Ground-state bootstrap of a double well coupled to two harmonic modes

On the whole of ℝ³, with ħ = 1, H = ½(p_x² + p_y² + p_z²) + V and
  V = 0.5(x² − 1)² + (y − x)² + 0.5(z − y)².
Bound the ground energy E₀ on both sides.

Bounds, including derived ones, are rounded outwards (lower ones down, upper ones up). Widths and growth factors come from the printed numbers, and keep two significant digits.

Expanded, V = 0.5x⁴ − 2xy + 1.5y² − yz + 0.5z² + 0.5. The ground state is invariant under (x, y, z) → (−x, −y, −z). The partial derivatives of V are
  V_x = 2x³ − 2y
  V_y = −2x + 3y − z
  V_z = −y + z
Stationarity, ⟨[H, O]⟩ = 0, gives
  O = xp_x: ⟨p_x²⟩ = 2⟨x⁴⟩ − 2⟨xy⟩
  O = yp_y: ⟨p_y²⟩ = −2⟨xy⟩ + 3⟨y²⟩ − ⟨yz⟩
  O = zp_z: ⟨p_z²⟩ = −⟨yz⟩ + ⟨z²⟩
  O = xp_y − yp_x: −2⟨x³y⟩ − 2⟨x²⟩ + 3⟨xy⟩ − ⟨xz⟩ + 2⟨y²⟩ = 0
  O = xp_z − zp_x: −2⟨x³z⟩ − ⟨xy⟩ + ⟨xz⟩ + 2⟨yz⟩ = 0
So E₀ = ⟨ε⟩, with ε = 1.5x⁴ − 4xy + 3y² − 2yz + z² + 0.5.

Every state has ⟨O†O⟩ ≥ 0, and the ground state also has ⟨O†[H, O]⟩ ≥ 0, as O cannot lower its energy. For O = ∂_x + W, with a polynomial W, these are ⟨P⟩ ≥ 0 and ⟨N⟩ ≥ 0, where
  P = xV_x + W² − W_x, N = ½V_xx − 2WV_x + 0.5|∇W|², and likewise in the other variables.

From below:
  O = ∂_x + 1.2x − 0.8y − 0.2z: P₁ = 2x⁴ + 1.44x² − 3.92xy − 0.48xz + 0.64y² + 0.32yz + 0.04z² − 1.2
  O = ∂_y − 0.8x + 1.4y − 0.5z: P₂ = 0.64x² − 4.24xy + 0.8xz + 4.96y² − 2.4yz + 0.25z² − 1.4
  O = ∂_z − 0.2x − 0.5y + 0.8z: P₃ = 0.04x² + 0.2xy − 0.32xz + 0.25y² − 1.8yz + 1.64z² − 0.8
  ε − 0.5P₁ − 0.5P₂ − 0.5P₃ = 0.5x⁴ − 1.06x² − 0.02xy + 0.075y² − 0.06yz + 0.035z² + 2.2
This equals 1.62 + Σ vᵀGv, where the positive pivots of G's Gaussian elimination show that it is a sum of squares:
  v = (x², 1), G = [0.5, −0.532; −0.532, 0.58], pivots ≈ 0.50, 0.014
  v = (z, y, x), G = [0.035, −0.03, 0; −0.03, 0.075, −0.01; 0, −0.01, 0.004], pivots ≈ 0.035, 0.049, 0.0020
Hence E₀ ≥ 1.62.

Give weight 1 to x and weight 2 to y, z and each momentum. Both conditions, for all O up to a total weight, and stationarity, for products of two such O, form a semidefinite program in the moments. Its least and greatest ⟨H⟩ bound E₀, and its duals are checked exactly. The width between the bounds is relative to the zero-point energy, E₀ − min V ≈ 2.10.

constraints | free moments | lower | upper | width | seconds
⟨V⟩ with position moments only | 7 | 0 | none | — | 0.01
weight 2, without ⟨O†[H, O]⟩ ≥ 0 | 6 | 1.70 | none | — | 0.02
weight 2 (8 operators) | 6 | 1.70 | 2.23 | 0.25 | 0.03
weight 3 (14 operators) | 15 | 2.081 | 2.21 | 0.061 | 0.05
weight 4 (35 operators) | 31 | 2.10152 | 2.10204 | 2.5×10⁻⁴ | 0.2
weight 5 (56 operators) | 69 | 2.1016680 | 2.1016732 | 2.5×10⁻⁶ | 1
weight 6 (112 operators) | 107 | 2.10167079 | 2.10167080 | 4.8×10⁻⁹ | 11

Trial states give E₀ ≤ 2.40 (Hartree product) and E₀ ≤ 2.10167080 (24 oscillator states a variable). The bootstrap's upper bound passes the first at weight 2.

With constraints left out at weight 4, each bound's distance from the opposite end of the best interval, [2.10167079, 2.10167080], grows by the factor in brackets:

restriction | lower | upper
momenta appear in no product | 2.070 (×210) | 2.23 (×350)
no product of two momenta | 2.1003 (×9.1) | 2.123 (×58)
no O above weight 2 mixes variables | 2.0969 (×32) | 2.168 (×180)
⟨O†O⟩ only without momenta | 1.61 (×3300) | 2.157 (×150)
no O of weight 4 acts on x | 2.083 (×120) | 2.177 (×200)

The same constraints bound other means. The further columns are uncertified.

mean of | certified at weight 4 | a loose optimum at weight 2, without ⟨O†[H, O]⟩ ≥ 0 | Hartree product state
x² | [0.5542, 0.5555] | 1.055 | 0.45
y² | [0.6093, 0.6106] | 1.05 | 0.40
z² | [0.8172, 0.8185] | 1.23 | 0.61
xy | [0.3454, 0.3468] | 0.81 | 0.11
yz | [0.3792, 0.3805] | 0.80 | 0.11
xz | [0.2752, 0.2766] | 0.72 | 0.11
x⁴ | [0.7312, 0.7331] | 1.113 | 0.50
p_x² | [0.7714, 0.7726] | 0.60 | 0.78

The loose optimum has ⟨x⁴⟩/⟨x²⟩² = 1.00, as if |x| took a single value, while the true ratio is in [2.369, 2.387]. O = 0.87x + 0.86y + z − 0.08x³ has zero mean, ⟨O[H, O]⟩ ≤ 1.1536 and ⟨O²⟩ ≥ 3.1276, so E₁ − E₀ ≤ 0.369 (diagonalization gives 0.364). The variance of x is at least 0.554, so the dipole sum rule makes its polarizability at least 4 × 0.554² ≥ 1.227.